Two bosons and an impurity in a one-dimensional trap

Two identical bosons A of mass 1 and an atom B of mass 2 move on a continuous line, each in a harmonic trap with ħ = ω = 1. Pairs repel by gδ(x − x′), with g(AA) = 2 and g(AB) = 3. E is the lowest level of even parity of the internal motion, without the centre of mass's ½.

Bounds are rounded outwards (lower ones down, upper ones up). Gaps come from the printed numbers.

In mass-scaled coordinates this is a plane oscillator, where a pair of reduced mass μ makes a δ line of strength γ = g√μ: 2√(1/2) = 1.4142 for AA and 3√(2/3) = 2.4495 for AB. Each ordering fills a wedge of angle φ, with cos²φ = (1/2) × (2/3)/1² = 1/3 (54.736°) for AAB and cos²φ = (2/3) × (2/3)/2² = 1/9 (70.529°) for ABA. Free levels are 1, 3, 3, 5, 5, 5, 7, 7, …, and hard cores on all three pairs give 1 + 180°/70.529° in ABA, so 1 ≤ E ≤ 3.553.

In the free state with (0, 0) quanta along and across AA, √π V = 1.4142 + 2 × 2.4495 ≈ 6.313, so first order estimates 1 + 6.313/√π = 4.562, beyond even the hard-core value.

Weinstein weakens each line by letting it act on only n Hermite modes. With G their free resolvent, each negative eigenvalue of 1/γ + G(ε) is a level lifted above ε. Take ε = 2.24 and the mode exp(−x²/2), which leaves 1.74 for the motion across. On one line G = Γ(−0.62)/2Γ(−0.12) = 0.2085. Between lines √π G = Σⱼ C(2j, j) 4⁻ʲ cos²ʲφ/(2j + 1 − ε):
AA and AB: −1/1.24 + (1/6)/0.76 + (1/24)/2.76 + (5/432)/4.76 + (35/10368)/6.76 + …, so the whole series gives G = −0.3210
AB and the other AB: −1/1.24 + (1/18)/0.76 + (1/216)/2.76 + (5/11664)/4.76 + 4.17×10⁻⁵/6.76 + …, so G = −0.4127.
On AA and the normalized sum of the AB modes (whose coupling to AA gains √2), 1/γ + G = [[0.7071 + 0.2085, −0.4540], [−0.4540, 0.4082 + 0.2085 − 0.4127]], with eigenvalues −0.017 and 1.14. Of one free level under 2.24, none can stay, so E ≥ 2.24. At 2.29, [[0.962, −0.416], [−0.416, 0.271]] lifts zero of one, too few.

Rayleigh–Ritz with polynomials in each wedge's polar coordinates gives upper bounds. Gaps are relative to the shift from 1, about 1.69.
n | trial functions | lower | upper | gap | time
1 | 6 | 2.24 | 2.78 | 32% | 60 ms
2 | 15 | 2.644 | 2.686 | 2.5% | 60 ms
4 | 45 | 2.6791 | 2.6855 | 0.38% | 60 ms
8 | 91 | 2.6839 | 2.6855 | 0.095% | 80 ms
16 | 191 | 2.68504 | 2.68548 | 0.026% | 0.14 s
32 | 305 | 2.68534 | 2.68548 | 0.0083% | 0.38 s
So 2.68534 ≤ E ≤ 2.68548. Eight modes give 2.202 without AA (whose trial ⟨V⟩ is 0.224) and 1.487 without AB (whose trial ⟨V⟩ is 0.530).

The same methods enclose the other low levels of this symmetry.
level | free | bounds (lower at n = 8) | all cores hard
second | 3 | [3.441241, 3.441258] | 1 + 180°/54.736° ≈ 4.289 in AAB
third | 3 | [4.5222, 4.5271] | 3 + 180°/70.529° ≈ 5.552 in ABA
fourth | 5 | [5.398723, 5.398754] | 3 + 180°/54.736° ≈ 6.289 in AAB
fifth | 5 | [6.035875, 6.035876] | 5 + 180°/70.529° ≈ 7.552 in ABA
sixth | 5 | [6.3982, 6.4081] | 1 + 360°/54.736° ≈ 7.577 in AAB

Scaling all couplings:
g(AA), g(AB) | lower at n = 16 | upper
0.2, 0.3 | 1.322709 | 1.322725
1, 1.5 | 2.15528 | 2.15561
4, 6 | 3.13535 | 3.13561
20, 30 | 3.486605 | 3.486633